Lehmann's bounds on two ¹Σ⁺ and four ³Σ⁺ levels of BeHe⁴⁺ at R = 1.25 bohr

Two electrons move in the continuum around fixed nuclei: Be and He are a distance R apart, where R = 1.25. In atomic units Ĥ = h₁ + h₂ + 1/r₁₂, with h = −∇²/2 − 4/r_Be − 2/r_He. Energies omit the nuclear repulsion, 8/1.25 = 6.4. The point group is C∞v, of whose rotations about the z axis only multiples of 45° are used to sort the states. In each of the sectors ¹Σ⁺ (totally symmetric) and ³Σ⁺, the levels are E₀ ≤ E₁ ≤ …, with each multiplet counted once. Enclose the lowest few together.

Energy bounds are rounded outwards (lower ones and ρ down, upper ones up), and certified gaps are rounded up. Heights above E₀ and their percentages come from the printed bounds.

The states of h below −0.87 are counted by the eigenvalues above 1 of its Birman–Schwinger kernel. Expanding that in 1300 Sturmians, with a bound on the rest, shows that eigenvalue number 31 is at most 0.97, so there are only 30: 10×σ + 6×π + 3×δ + φ. Gaussian orbitals |i⟩ approximate those, and 7×σ + 4×π + δ more allow for correlation. Bounds on their residuals prove h ≥ Σ eᵢ|i⟩⟨i| − 0.87(1 − P), where P projects on all 47. These are the main ones used below, with their radius about the centre of charge, their mean inverse distance from each kind of centre (which shows where they sit) and their e:

orbital | √⟨r²⟩ | ⟨1/r_Be⟩ | ⟨1/r_He⟩ | e
1σ | 0.586 | 3.98 | 0.82 | −9.621
2σ | 0.990 | 1.02 | 2.15 | −5.060
3σ | 1.60 | 1.07 | 0.53 | −3.001
4σ | 1.5 | 0.94 | 1.04 | −2.464
5σ | 2.3 | 0.55 | 0.74 | −2.060
6σ | 3.2 | 0.52 | 0.33 | −1.497

Without repulsion a configuration has its bare energy, the sum of its e. A state with an electron outside P is only known to lie above −9.621 − 0.87 = −10.491, a ceiling on every bound from these orbitals. Bazley's projection restores part of the repulsion: by Cauchy–Schwarz, 1/r₁₂ is at least the operator that is (Q r₁₂ Q)⁻¹ on a set Q of configurations and 0 elsewhere, so that replacement lowers every level.

Alone in Q, a configuration is lifted by 1/⟨r₁₂⟩, which is less than its true ⟨1/r₁₂⟩, while the others stay at their bare energies. The lowest few are:

sector | configuration | bare | ⟨r₁₂⟩ | bare + 1/⟨r₁₂⟩ | ⟨1/r₁₂⟩
¹Σ⁺ | (1σ)² | −9.621 − 9.621 = −19.242 | 0.5521 | −17.43 | 2.48
¹Σ⁺ | 1σ 2σ | −9.621 − 5.060 = −14.681 | 1.237 | −13.87 | 1.04
¹Σ⁺ | 1σ 3σ | −9.621 − 3.001 = −12.622 | 1.361 | −11.89 | 1.03
¹Σ⁺ | 1σ 4σ | −9.621 − 2.464 = −12.085 | 1.501 | −11.42 | 0.940
¹Σ⁺ | 1σ 5σ | −9.621 − 2.060 = −11.681 | 2.330 | −11.25 | 0.539
³Σ⁺ | 1σ 2σ | −9.621 − 5.060 = −14.681 | 1.299 | −13.91 | 0.873
³Σ⁺ | 1σ 3σ | −9.621 − 3.001 = −12.622 | 1.400 | −11.91 | 0.851
³Σ⁺ | 1σ 4σ | −9.621 − 2.464 = −12.085 | 1.536 | −11.43 | 0.813
³Σ⁺ | 1σ 5σ | −9.621 − 2.060 = −11.681 | 2.333 | −11.25 | 0.509
³Σ⁺ | 1σ 6σ | −9.621 − 1.497 = −11.118 | 2.832 | −10.76 | 0.452

That projection supplies a ρ ≤ Eₙ. Take the lowest n Ritz functions ψ of K correlated Gaussians, with upper bounds λ and residuals r = (Ĥ − λ)ψ. If their matrix of (Ĥ − x)(Ĥ − ρ) has k negative eigenvalues, then at least k levels lie between x and ρ, so Eₙ₋ₖ > x. That is Lehmann's bound. Even with half its kinetic energy, h is certified to stay above −18.6. So with T the electrons' kinetic energy and any s > 0, Ĥ + c ≥ (T + s)/2 for c = 37.2 + s/2. Dividing the product by Ĥ + c gives a weighted bound, in which (ρ + c)μ takes the place of ‖r‖² when x is near λ, for a certified μ ≥ 2⟨r|(T + s)⁻¹|r⟩. For comparison, "one by one" estimates the gap from applying that to single functions from the top down, each taking as its ρ the better of the result for the level above and Bazley's bound on it.

¹Σ⁺ has 17·18/2 (σ⊗σ) + 10·11/2 (π⊗π) + 4·5/2 (δ⊗δ) + 1·2/2 (φ⊗φ) = 219 configurations. With Q made from the lowest orbitals:

orbitals | size of Q | E₀ ≥ | E₁ ≥ | E₂ ≥
1 | 1 | −17.431 | −14.681 | −12.622
2 | 3 | −17.403 | −13.843 | −12.622
4 | 4 | −17.397 | −13.842 | −12.622
5 | 7 | −17.362 | −13.838 | −12.085
7 | 16 | −17.347 | −13.802 | −11.853
13 | 22 | −17.344 | −13.801 | −11.851
18 | 47 | −17.332 | −13.794 | −11.826
30 | 83 | −17.325 | −13.790 | −11.817
39 | 138 | −17.272 | −13.766 | −11.781
47 | 219 | −17.062 | −13.716 | −11.733

Take n = 2, ρ = −11.733, s = 10 and c = 42.2. In brackets is each Ritz value's gap to its weighted lower bound, with both rounded outwards:

K | λ₀ | λ₁ | seconds
8 | −16.805 (1.377) | −13.566 (2.835) | 0.1
16 | −16.904 (0.229) | −13.653 (0.977) | 0.3
32 | −16.917 (0.033) | −13.682 (0.152) | 0.7
64 | −16.9199 (0.0032) | −13.686 (0.018) | 2.0
128 | −16.92012 (0.00029) | −13.6868 (0.0014) | 5.9
256 | −16.920136 (0.000032) | −13.68691 (0.00015) | 20

At K = 256, the certified gaps compare with the estimates from the matrix's diagonal alone:

level | ‖r‖²/(ρ − λ) | unweighted gap | μ(ρ + c)/(ρ − λ) | weighted gap | one by one
E₀ | 1.24/5.187136 ≈ 0.24 | 0.24 | 5.21×10⁻⁶·30.467/5.187136 ≈ 3.1×10⁻⁵ | 0.000032 | 4.6×10⁻⁵
E₁ | 1.05/1.95391 ≈ 0.54 | 0.54 | 9.25×10⁻⁶·30.467/1.95391 ≈ 0.00014 | 0.00015 | 0.00014

level | leading configurations (uncertified) | best enclosure | height above E₀
E₀ | (1σ)² 97% | [−16.920168, −16.920136] | —
E₁ | 1σ 2σ 97% | [−13.68706, −13.68691] | [3.233076, 3.233258] (±0.0028%)

³Σ⁺ has 17·16/2 (σ⊗σ) + 10·9/2 (π⊗π) + 4·3/2 (δ⊗δ) = 187 configurations. With Q made from the lowest orbitals:

orbitals | size of Q | E₀ ≥ | E₁ ≥ | E₂ ≥ | E₃ ≥ | E₄ ≥
2 | 1 | −13.912 | −12.622 | −12.085 | −11.681 | −11.118
5 | 3 | −13.906 | −12.085 | −11.904 | −11.681 | −11.118
7 | 10 | −13.882 | −11.902 | −11.413 | −11.232 | −11.118
13 | 13 | −13.881 | −11.900 | −11.412 | −11.231 | −11.118
18 | 34 | −13.876 | −11.881 | −11.391 | −11.229 | −10.759
30 | 63 | −13.873 | −11.874 | −11.390 | −11.218 | −10.730
39 | 112 | −13.859 | −11.851 | −11.365 | −11.203 | −10.710
47 | 187 | −13.836 | −11.830 | −11.337 | −11.193 | −10.702

Take n = 4, ρ = −10.702, s = 10 and c = 42.2. In brackets is each Ritz value's gap to its weighted lower bound, with both rounded outwards:

K | λ₀ | λ₁ | λ₂ | λ₃ | seconds
8 | −13.379 (25.557) | −11.524 (23.750) | −10.860 (12.984) | −10.765 (8.896) | 0.2
16 | −13.719 (8.143) | −11.730 (8.108) | −11.189 (4.810) | −11.051 (4.402) | 0.6
32 | −13.808 (0.894) | −11.801 (2.473) | −11.289 (2.307) | −11.155 (1.701) | 1.1
64 | −13.825 (0.069) | −11.8205 (0.1769) | −11.321 (0.494) | −11.182 (0.393) | 2.5
128 | −13.8284 (0.0080) | −11.8232 (0.0209) | −11.325 (0.064) | −11.1856 (0.0658) | 6.2
256 | −13.8286 (0.0026) | −11.8235 (0.0052) | −11.326 (0.025) | −11.1859 (0.0229) | 13

At K = 256, the certified gaps compare with the estimates from the matrix's diagonal alone:

level | ‖r‖²/(ρ − λ) | unweighted gap | μ(ρ + c)/(ρ − λ) | weighted gap | one by one
E₀ | 3.37/3.1266 ≈ 1.1 | 5.6 | 0.000249·31.498/3.1266 ≈ 0.0025 | 0.0026 | 0.0038
E₁ | 3.27/1.1215 ≈ 2.9 | 5.4 | 0.000182·31.498/1.1215 ≈ 0.0051 | 0.0052 | 0.012
E₂ | 3.62/0.624 ≈ 5.8 | 3.6 | 0.000479·31.498/0.624 ≈ 0.024 | 0.025 | 0.11
E₃ | 3.98/0.4839 ≈ 8.2 | 3.6 | 0.000353·31.498/0.4839 ≈ 0.023 | 0.0229 | 0.023

Unweighted, λ − ‖r‖²/(ρ − λ) is lower for the top function (about −19.39) than for the first (−14.93), and counting down from ρ gives the lowest bound to E₀.

level | leading configurations (uncertified) | best enclosure | height above E₀
E₀ | 1σ 2σ 99% | [−13.8312, −13.8286] | —
E₁ | 1σ 3σ 96% | [−11.8287, −11.8235] | [1.9999, 2.0077] (±0.19%)
E₂ | 1σ 4σ 89% | [−11.337, −11.326] (Bazley's) | [2.4916, 2.5052] (±0.27%)
E₃ | 1σ 5σ 92% | [−11.193, −11.1859] (Bazley's) | [2.6356, 2.6453] (±0.18%)